Free energy of the spin-½ XXZ model on the diamond lattice at T = 5

The infinite diamond lattice has sites A and B in each cell (x,y,z). The bonds are A–B, A–B(−1,0,0), A–B(0,−1,0), A–B(0,0,−1) and their translates, where a bare letter means cell 0. Each site has Pauli matrices X, Y, Z, and H is the sum of XᵢXⱼ + YᵢYⱼ + (1/2) ZᵢZⱼ over bonds. Bound f = −T ln tr e^(−H/T) per site.

Bounds are rounded outwards (lower ones down, upper ones up). Gaps and their scale Δ come from the printed numbers, and Δ is rounded up.

Cover the lattice with copies of a tile of N sites. The product of their Gibbs states gives Nf ≤ −T ln tr e^(−H_tile/T) + ⟨cut bonds⟩ (Gibbs–Bogoliubov). For a lower bound, put bonds related by H's symmetries in one class, and divide each coupling in the tile by the share of its class that the tiles keep. H is then the mean of that tiling's symmetric images, and as f is concave in H, Nf is at least the scaled tile's free energy.

The tile 1 = A, 2 = B has these levels, with Sᶻ = ΣZᵢ/2.
Sᶻ = 0: on ↑↓, ↓↑, [−1/2, 2; 2, −1/2] gives −5/2, 3/2
Sᶻ = ±1: 1/2
The trace is e^(1/2) + 2e^(−1/10) + e^(−3/10) ≈ 4.1992, and the cut bonds average zero, so f ≤ −3.5872. Scaling 1–2 by 4 makes the trace e^(2) + 2e^(−2/5) + e^(−6/5) ≈ 9.031, so f ≥ −5.5017.

The tile 1 = B(0,0,−1), 2 = A, 3 = B, 4 = A(0,0,1), repeated by (1,0,0), (0,1,0) and (0,0,2), has these levels.
Sᶻ = 0: on ↑↑↓↓, ↑↓↑↓, ↑↓↓↑, ↓↑↑↓, ↓↑↓↑, ↓↓↑↑, [1/2, 2, 0, 0, 0, 0; 2, −3/2, 2, 2, 0, 0; 0, 2, −1/2, 0, 2, 0; 0, 2, 0, −1/2, 2, 0; 0, 0, 2, 2, −3/2, 2; 0, 0, 0, 0, 2, 1/2] gives −5.424, (−1 − 2√5)/2, −1/2, 0.285, (−1 + 2√5)/2, 3.639
Sᶻ = ±1: on ↑↑↑↓, ↑↑↓↑, ↑↓↑↑, ↓↑↑↑, [1/2, 2, 0, 0; 2, −1/2, 2, 0; 0, 2, −1/2, 2; 0, 0, 2, 1/2] gives −7/2, (2 − √17)/2, 3/2, (2 + √17)/2
Sᶻ = ±2: 3/2
With them unrounded, the trace is e^(1.08) + 2e^(7/10) + e^(0.55) + 2e^(0.21) + e^(1/10) + … ≈ 18.475, so f ≤ −3.6455. Scaling 1–2, 2–3, 3–4 by 8/3 makes the trace e^(2.89) + 2e^(28/15) + e^(1.46) + 2e^(0.57) + e^(4/15) + … ≈ 43.70, so f ≥ −4.7217.

The tile 1 = B(0,−1,0), 2 = A, 3 = B, 4 = A(0,−1,1), 5 = B(0,−1,1), 6 = A(0,0,1), repeated by (1,0,0), (0,3,0) and (0,1,1), has these levels.
Sᶻ = 0: the characteristic polynomial has the factor E³ − E² − 41E + 9, and the levels are −5 − 2√5, −6.038, −5, −1 − 2√3 (×2), −3 (×2), 1 − 2√2 (×2), −5 + 2√5, 0.219, 1 (×2), −1 + 2√3 (×2), 3 (×2), 1 + 2√2 (×2), 6.819
Sᶻ = ±1: the characteristic polynomial has the factor E³ + E² − 49E + 15, and the levels are −7.656, −2 − √5 (×2), −√13 (×2), −1, −2 + √5 (×2), 0.309, 1, 3 (×2), √13 (×2), 6.347
Sᶻ = ±2: on ↑↑↑↑↑↓, ↑↑↑↑↓↑, ↑↑↑↓↑↑, ↑↑↓↑↑↑, ↑↓↑↑↑↑, ↓↑↑↑↑↑, [1, 2, 0, 2, 0, 0; 2, 1, 2, 0, 0, 0; 0, 2, 1, 0, 0, 2; 2, 0, 0, 1, 2, 0; 0, 0, 0, 2, 1, 2; 0, 0, 2, 0, 2, 1] gives −3, −1 (×2), 3 (×2), 5
Sᶻ = ±3: 3
With them unrounded, the trace is e^(1.89) + 2e^(1.53) + e^(1.21) + e^(1) + 2e^(0.89) + … ≈ 85.18, so f ≤ −3.7039. Scaling 1–2, 2–3, 1–4, 4–5, 3–6, 5–6 by 2 makes the trace e^(3.79) + 2e^(3.06) + e^(2.42) + e^(2) + 2e^(1.79) + … ≈ 199.025, so f ≥ −4.4112.

These are the bounds from the most compact tiles found, with times that leave out that search.
N | bonds kept | f ≥ | f ≤ | time
2 | 1 of 4 | −5.5017 | −3.5872 | 0.01 s
4 | 3 of 8 | −4.7217 | −3.6455 | 0.01 s
6 | 6 of 12 | −4.4112 | −3.7039 | 0.02 s
10 | 11 of 20 | −4.3171 | −3.7264 | 0.2 s
12 | 14 of 24 | −4.2607 | −3.7407 | 2 s

Now order the sites by z, then y, then x, then letter. Give each a shield, a few earlier sites, and let h be its bonds to earlier sites. By strong subadditivity, f is at least the mean over sites of ⟨h⟩ − T[S(site and shield) − S(shield)]. Each term alone is at least −T ln λmax(R), where R is e^(−h/T) traced over the site.
A has the earlier neighbours B(−1,0,0), B(0,−1,0), B(0,0,−1), and R has eigenvalues 2.100 (×4), 2.387 (×2), 2.643 (×2). Its shield then grows by B(1,−1,0), B(0,1,−1), B(1,0,−1).
B has the earlier neighbour A, and R = 2.100. Its shield then grows by B(1,−1,0), B(0,1,−1), B(1,0,−1), B(−1,0,0), B(1,1,−1).
So −(5/2) ln(2.643 × 2.100) gives f ≥ −4.29. The Markov entropy decomposition instead minimizes that mean over density matrices that agree wherever their images under H's symmetries overlap, with shields grown to k sites. Its gap to the best tiling's f ≤ −3.7407 is given relative to Δ = 0.480, the most that the best lower bound lets f lie below −T ln 2.
k | unknown averages | f ≥ | gap/Δ | time
1 | 9 | −4.1625 | 88% | 0.2 s
2 | 11 | −4.0001 | 54% | 0.1 s
3 | 24 | −3.9878 | 51% | 0.3 s
4 | 105 | −3.9518 | 44% | 0.8 s
5 | 415 | −3.9473 | 43% | 4 s
6 | 1652 | −3.9449 | 43% | 41 s

These are some uncertified averages in the density matrices that attain those bounds, with a dash where none of them holds the sites.
average | k = 1 | k = 2 | k = 6
⟨XX⟩ on A, B | −0.309 | −0.255 | −0.212
⟨ZZ⟩ on A, B | −0.148 | −0.130 | −0.130
⟨XX⟩ on B(−1,0,0), B(0,−1,0) | 0.481 | 0.191 | 0.051
⟨XX⟩ on A, B(1,−1,0) | – | −0.522 | −0.044

With translations as the only lattice symmetry, k = 4 gives −3.9605. For comparison, the high-temperature series −T ln 2 − (9/4)T⁻¹ − T⁻² + (107/32)T⁻³ is no bound. It is set beside the bounds on f here.
T | k = 4 ≥ | tiles ≤ | series
20 | −13.978 | −13.929 | −13.978
10 | −7.166 | −7.067 | −7.163
5 | −3.952 | −3.740 | −3.929
5/2 | −2.759 | −2.265 | −2.579
5/4 | −2.636 | −1.763 | −1.594